Casimir bounds for Ni₈ as a strip of 6 edge-sharing triangles

All 8 sites are Ni²⁺ (s = 1). H = Σ J Sᵢ·Sⱼ over 13 bonds (model values, cm⁻¹):
J = 12 on 2–3, 6–7
J = 10 on 3–4, 5–6
J = 8 on 1–2, 4–5, 7–8
J = −4 on 1–3, 2–4, 3–5, 4–6, 5–7, 6–8
Bound E₀, the lowest of its 6561 energies, by splitting H into solvable pieces.

Bounds are rounded outwards (lower ones down, upper ones up). Gaps, the slack and its shares come from the printed numbers.

If H is a sum of pieces, E₀ is at least the sum of their lowest eigenvalues. S(A) sums the spins on the sites A, so S(A)² = Σ s(s+1) + 2Σ Sᵢ·Sⱼ. Two such spins of sizes a and b, coupled to c (written a ⊗ b → c), have S(A)·S(B) = [c(c+1) − a(a+1) − b(b+1)]/2. Images are under (1 8)(2 7)(3 6)(4 5).

Minimizing each bond, E₀ ≥ −3×8×1×(1 + 1) − 6×4×1×1 − 2×12×1×(1 + 1) − 2×10×1×(1 + 1) = −160. That would need S₂·S(1,3) = −2×2 = −4, below its minimum −3.

A star is a site with some of its neighbours. A linear program shares the couplings among stars:
  8 S₂·S(1,3) ≥ −8×1×(2 + 1) = −24; likewise S₇·S(6,8)
  4 S₃·S(2,4) ≥ −4×1×(2 + 1) = −12; likewise S₆·S(5,7)
  4 S₄·S(3,5) ≥ −4×1×(2 + 1) = −12; likewise S₅·S(4,6)
  −4 S₁·S₃ ≥ −4×1×1 = −4; likewise S₆·S₈
  −4 S₂·S₄ ≥ −4×1×1 = −4; likewise S₅·S₇
  2 S₃·S₄ ≥ −2×1×(1 + 1) = −4; likewise S₅·S₆
  −4 S₃·S₅ ≥ −4×1×1 = −4; likewise S₄·S₆
Pairs in several pieces get their full J: 8 + 4 = 12 on 2–3; 2×4 + 2 = 10 on 3–4; 2×4 = 8 on 4–5 (and pairs equivalent by symmetry). So E₀ ≥ −2×24 − 2×12 − 2×12 − 2×4 − 2×4 − 2×4 − 2×4 = −128. Triangles such as S(1,2,3)² gain nothing. Bicliques such as S(1,4)·S(2,3) gain nothing.

Any state's mean energy bounds E₀ from above. A collinear state with 2, 4, 6, 8 down satisfies every bond and gives −2×12 − 2×10 − 3×8 − 6×4 = −92. In a coupled state Sᵢ acts as gᵢS(A) (projection theorem), with g = 1 at first. Joining A to B adds the energy K times the product S(A)·S(B), where K = Σ J gᵢgⱼ over the bonds between them:
  Align S(1,3) to 2: g = 1/2, inner bonds −4×1 = −4.
  Align S(6,8) to 2: g = 1/2, inner bonds −4×1 = −4.
  S(1,3) with S₂, 2 ⊗ 1 → 1: product (2 − 6 − 2)/2 = −3, K = 8×(1/2) + 12×(1/2) = 10, energy −30; g scales by (6 − 3)/2 = 3/2 and −1/2.
  S(1,2,3) with S₅, 1 ⊗ 1 → 2: product (6 − 2 − 2)/2 = 1, K = −4×(3/4) = −3, energy −3; g scales by 1/2 and 1/2.
  S(1,2,3,5) with S₄, 2 ⊗ 1 → 1: product (2 − 6 − 2)/2 = −3, K = −4×(−1/4) + 10×(3/8) + 8×(1/2) = 8.75, energy −26.25; g scales by (6 − 3)/2 = 3/2 and −1/2.
  S(1…5) with S₇, 1 ⊗ 1 → 2: product (6 − 2 − 2)/2 = 1, K = −4×(3/4) = −3, energy −3; g scales by 1/2 and 1/2.
  S(1…5,7) with S(6,8), 2 ⊗ 2 → 0: product (0 − 6 − 6)/2 = −6, K = −4×(−1/4)×(1/2) + 10×(3/8)×(1/2) + 12×(1/2)×(1/2) + 8×(1/2)×(1/2) = 7.375, energy −44.25.
So E₀ ≤ −2×4 − 30 − 2×3 − 26.25 − 44.25 = −114.5, with S = 0.

method | certified E₀ | relative gap to −118.82
13 bonds | ≥ −160.00 | 35%
+ 54 stars | ≥ −128.00 | 7.7%
+ 6 triangles | ≥ −128.00 | 7.7%
+ 5 bicliques | ≥ −128.00 | 7.7%
+ mixtures of S(A)², S(B)², S(A)·S(B) (0.1 s) | ≥ −128.00 | 7.7%
SDP, ⟨O†O⟩ ≥ 0 for O linear in the spins (16 moments, <0.1 s) | ≥ −184.01 | 55%
SDP, O quadratic (230 moments, 0.1 s) | ≥ −119.37 | 0.46%
collinear | ≤ −92.00 | 23%
coupled | ≤ −114.50 | 3.6%
diagonalization (blocks ≤ 280, <0.1 s) | −118.83 to −118.82 | 0

Uncertified ⟨Sᵢ·Sⱼ⟩, averaged over images, in the ground state (coupled state in brackets): −1.534 (−1.500) on 1–2, 0.974 (1.000) on 1–3, −1.404 (−1.500) on 2–3, 0.913 (0.750) on 2–4, −1.411 (−1.125) on 3–4, 0.861 (0.750) on 3–5, −1.298 (−1.500) on 4–5. The last split's slack, −118.82 + 128 = 9.18, divides among its pieces by how far their means in that state (from unrounded correlations) exceed their minima:
piece | mean | minimum | share with images
2 S₃·S₄ | −2.82 | −4 | 26%
4 S₄·S(3,5) | −10.84 | −12 | 25%
4 S₃·S(2,4) | −11.26 | −12 | 16%
−4 S₃·S₅ | −3.45 | −4 | 12%
8 S₂·S(1,3) | −23.50 | −24 | 11%
−4 S₂·S₄ | −3.65 | −4 | 8%
−4 S₁·S₃ | −3.90 | −4 | 2%

Diagonalization finds S = 0 for the ground state. It puts other total spins, led by 1, above −116.13, so at least 2.69 cm⁻¹ higher.